Rydberg blockade on a king's graph with vacancies (31 atoms), at detuning Δ = 2

31 atoms sit on a square grid of spacing 1 (dots are empty):
  1  2  3  .  4  5
  6  7  8  9  . 10
 11 12 13 14 15  .
 16 17 18  . 19 20
 21 22 23 24 25 26
 27 28 29 30 31  .
A radius of 1.6 blockades 83 pairs. No such pair may be doubly excited. In units of half the Rabi frequency, H = −Σ σˣᵢ − Δk on the allowed configurations, where k counts excited atoms and Δ = 2. Bound the lowest energy E₀.

Bounds, including those on Hψ/ψ, ⟨k⟩ and the cliques' levels, are rounded outwards (lower ones down, upper ones up). Widths come from the printed bounds.

Keeping the blockade only inside the cliques {1,2,6,7}, {3,8,9}, {4,5,10}, {11,12,16,17}, {13,14,18}, {15,19,20}, {21,22,27,28}, {23,24,29,30}, {25,26,31} enlarges the space, which can only lower the energy. Each clique is then a superatom whose drive grows as √size, with lowest level −(2 + √(4 + 4×4))/2 > −3.237 and −(2 + √(4 + 4×3))/2 = −3, so E₀ ≥ −4×3.237 − 5×3 = −27.948.

Off-diagonal elements are ≤ 0, so E₀ ≥ min Hψ/ψ for any ψ > 0 (Barta). The N(k) configurations with k excitations leave at most F(k) atoms free to be excited. Take ψ = 0.9ᵏ. Then Hψ/ψ (last column) is lowest for an excited set that leaves the most free:
k | N | such a set | its free atoms | F | −k/0.9 − 2k − 0.9F ≥
0 | 1 | {} | {1…31} | 31 | −27.9
1 | 31 | {5} | {1,2,3,6,7,8,9,11…31} | 28 | −28.32
2 | 382 | {1,3} | {4,5,10…31} | 24 | −27.83
3 | 2427 | {1,3,4} | {11…31} | 21 | −28.24
4 | 8638 | {1,3,4,11} | {13,14,15,18…31} | 17 | −27.75
5 | 17,566 | {1,3,4,11,13} | {15,19…31} | 14 | −28.16
6 | 20,005 | {1,3,4,11,13,15} | {21…31} | 11 | −28.57
7 | 11,974 | {1,3,4,11,13,15,26} | {21,22,23,24,27,28,29,30} | 8 | −28.98
8 | 3313 | {1,3,4,11,13,15,21,26} | {23,24,29,30} | 4 | −28.49
9 | 326 | {1,3,4,11,13,15,21,23,25} | {} | 0 | −28
So this ψ gives E₀ ≥ −28.98. From above, ψ = 1.3ᵏ weights the rows by N×1.69ᵏ ≈ 1, 52.4, 1091, 11,715, 70,463, 242,162, 466,078, 471,461, 220,453, 36,660. The unrounded weights give ⟨k⟩ ≥ 6.394, so E₀ ≤ −(2 + 2/1.3)⟨k⟩ ≤ −22.62.

Now let ψ be any function of k. Barta gives E₀ ≥ −28.55 if every ratio r(k) = ψ(k+1)/ψ(k) has F(k)r(k) ≤ 28.55 − 2k − k/r(k−1). Rounding each down:
  r(0) = 28.55/31 → 0.92
  r(1) = (28.55 − 2 − 1/0.92)/28 → 0.909
  r(2) = (28.55 − 4 − 2/0.909)/24 → 0.931
  r(3) = (28.55 − 6 − 3/0.931)/21 → 0.92
  r(4) = (28.55 − 8 − 4/0.92)/17 → 0.953
  r(5) = (28.55 − 10 − 5/0.953)/14 → 0.95
  r(6) = (28.55 − 12 − 6/0.95)/11 → 0.93
  r(7) = (28.55 − 14 − 7/0.93)/8 → 0.877
  r(8) = (28.55 − 16 − 8/0.877)/4 → 0.856
and finally 28.55 − 18 − 9/0.856 ≈ 0.036 ≥ 0. This is a tridiagonal eigenproblem with squared off-diagonals (k+1)F(k) = 31, 56, 72, 84, 85, 84, 77, 64, 36. Rayleigh's upper bound replaces F(k) by its mean (k+1)N(k+1)/N(k), giving 31, 2²×382/31 ≈ 49.3, 3²×2427/382 ≈ 57.2, 4²×8638/2427 ≈ 56.9, 5²×17566/8638 ≈ 50.8, 6²×20005/17566 ≈ 41.0, 7²×11974/20005 ≈ 29.3, 8²×3313/11974 ≈ 17.7, 9²×326/3313 ≈ 7.97.

Barta's and Rayleigh's bounds, each optimized separately, with parameters counted after symmetry and widths relative to the 6.3256 that driving provably gains below −18:
  ψ(k), from the two tridiagonal eigenvalues (9 parameters): [−28.5427, −22.7569], 91%
  a factor per excited atom (31 parameters, 0.9 s): [−27.6631, −24.1145], 56%
  × a function of k (39 parameters, 2 s): [−26.9023, −24.1220], 44%
  × a factor per free atom (67 parameters, 18 s): [−25.1979, −24.2843], 14%
  eigenvector (all 64,663 configurations, 0.7 s): [−24.3257, −24.3256]

Eigenvectors also give E₀ ≥ −22.6317 at Δ = 1.75 and −26.0943 at 2.25. By concavity in Δ, the ground state's ⟨k⟩ lies between 4(24.3256 − 22.6317) = 6.7756 and 4(26.0943 − 24.3256) = 7.0748.